The lowest D° level of three bosons on a centre of charge 10, by projecting the repulsion

Three identical spinless bosons of unit mass and charge −1 move around a fixed charge Z = 10. In the continuum and in atomic units, H = Σᵢ(pᵢ²/2 − 10/rᵢ) + Σᵢ<ⱼ 1/rᵢⱼ. The sector D° has L = 2 and odd parity, with multiplets at E₁ ≤ E₂ ≤ …. Enclose E₁.

Bounds and ranges are rounded outwards (lower ends down, upper ends up), with the blocks' levels rounded down. The shares kept and each step's gap come from the printed numbers.

Without repulsion the orbitals lie at −50/n², and D° begins with 1s2p3d at −68.056; 1s2p4d at −65.625. So E₁ ≥ −68.056. As Z → ∞ the lowest level becomes 1s2p3d. The hydrogenic Slater integrals of 1s2p3d, in units of Z, are F⁰ = 59/243, G¹ = 112/2187 for 1s2p; F⁰ = 1819/16384, G² = 81/65536 for 1s3d; F⁰ = 207677/1953125, F² = 14502/390625, G¹ = 0.03737, G³ = 0.02180 for 2p3d.

For a projector P on pair functions, Cauchy–Schwarz gives 1/r₁₂ ≥ P(P r₁₂ P)⁻¹P (Bazley). With a single function this replaces ⟨1/r₁₂⟩ by 1/⟨r₁₂⟩. At Z = 10 the three pairs of 1s2p3d D° are:
pair | number | ⟨1/r₁₂⟩ | ⟨r₁₂⟩ | share kept
1s2p P° | 1 | F⁰ + G¹/3 = 2.599 | 0.5108 | 75%
1s3d D | 1 | F⁰ + G²/5 = 1.113 | 1.061 | 85%
2p3d D° | 1 | F⁰ − F²/5 − G¹/5 + 3G³/35 = 0.9330 | 1.215 | 88%
Summed over pairs, that keeps 3.72 of a repulsion of 4.65.

Let P cover all pairs from 1s, 2p, 3d, so that a boson outside this set feels no repulsion. Lower all omitted orbitals of each l to the first of them, written for instance ≥4d (Fox). This comparison Hamiltonian splits into blocks. The inner block, with all three in the set, has two states, starting at −64.326. The others have infinitely degenerate levels. Here are the lowest few, one for each symmetry of the core, which is named by its largest component:
1s2p P° + ≥4d: −60.538 − 50/16 ≥ −63.663
1s3d D + ≥3p: −54.612 − 50/9 ≥ −60.168
1s + ≥3p, ≥4d: −50.000 − 50/9 − 50/16 ≥ −58.681
No such block undercuts −64.326, so E₁ ≥ −64.326.

Next we add hydrogenic shells or compact orbitals r^(l+j) exp(−8r), j = 0, 1, …, whose one-boson levels are also replaced by lower bounds. Compact (1,1) means one s and one p in all. At each step E₁ lies above the lesser of the two block columns, and below full CI in the same orbitals, all verified in interval arithmetic. Gaps are relative to 4.315, the best CI energy's rise above −68.056, and times leave out the integrals and the other moves.
step | added | states | inner block's lowest level | lowest other block | CI | gap | seconds | other moves tried, and their gaps
1 | 1s, 2p, 3d | 2 | −64.326 | P° + ≥4d at −63.663 | −63.411 | 21% | 0.04 | –
2 | compact (1,1) | 8 | −64.058 | P° + ≥4d at −63.380 | −63.530 | 12% | 0.01 | 3p, 4d: 13%
3 | compact (2,2,1) | 41 | −63.899 | P° + ≥4d at −63.260 | −63.610 | 6.7% | 0.01 | 3p, 4d: 6.9%
4 | 3p, 4d | 104 | −63.865 | P° + ≥5d at −62.130 | −63.718 | 3.4% | 0.02 | compact (3,3,2,1): 4.0%; 4f: 6.5%
5 | compact (3,3,2,1) | 308 | −63.814 | P° + ≥5d at −62.106 | −63.730 | 1.9% | 0.1 | 4p, 5d: 3.0%; 4f: 3.2%
6 | compact (5,4,3,2) | 726 | −63.790 | P° + ≥5d at −62.094 | −63.736 | 1.3% | 0.06 | 4p, 5d: 1.8%; 4f: 1.8%
7 | compact (7,6,5,4,3) | 3216 | −63.769 | P° + ≥5d at −62.081 | −63.740 | 0.67% | 0.3 | 4p, 5d: 1.2%; 4f: 1.2%
8 | 4p, 5d | 4082 | −63.768 | P° + ≥6d at −61.470 | −63.741 | 0.63% | 0.3 | 4f: 0.63%
Thus −63.768 ≤ E₁ ≤ −63.741, from step 8.

These diagnostics are uncertified, and use unrounded values. The last CI state's repulsion of 3.99 comes mainly from the pair symmetries below. The fourth column is the share that the projection misses in each step's own CI state. The last is how far the lowest inner level, whichever state that then is, falls if this symmetry's repulsion is dropped.
symmetry | pairs | repulsion | missed at steps 1–8 | fall
P° | 1.00 | 2.27 | 24%, 6.2%, 3.3%, 3.1%, 2.1%, 1.6%, 1.1%, 1.0% | 2.40
D | 1.00 | 0.933 | 15%, 15%, 3.9%, 1.5%, 0.37%, 0.22%, 0.064%, 0.063% | 0.991
D° | 1.00 | 0.788 | 12%, 11%, 5.9%, 3.2%, 1.6%, 0.74%, 0.11%, 0.12% | 0.813
In all 0.025 is missed, 94% of it in P° pairs, against a last gap of 0.027. Traces aside, the CI state (in brackets, the inner block's) has 1.000 (1.000) s, 1.000 (1.000) p and 1.000 (1.000) d bosons, and in unscreened orbitals it includes 92.6% (92.7%) 1s2p3d, 4.8% (4.8%) 1s2p4d, 1.5% (1.4%) 1s3p3d and 0.31% (0.31%) 1s2p5d.

A core with L = 0 and even parity can't couple with a free boson to D°. The D° continuum starts at the lowest P° level of two bosons, which a separate calculation puts in [−60.056, −60.055]. So E₁ is bound by 3.685 to 3.713. With the inner block's next level in place of its lowest, the lower bound on E₂ first clears −63.741 at step 1, with −63.663, and reaches −62.134 at step 8, which proves E₂ − E₁ ≥ 1.607.

Beyond first order, Δ = E₁ + (49/72)Z² − 0.46444Z lies in [−0.357, −0.329]. Projection and CI at other charges give:
Z = 6 (1s, 2p–3p, 3d–5d, 4f + 25 compact): E₁ in [−22.054, −22.042], Δ in [−0.341, −0.328]
Z = 18 (1s, 2p–4p, 3d–5d + 25 compact): E₁ in [−212.530, −212.471], Δ in [−0.390, −0.330]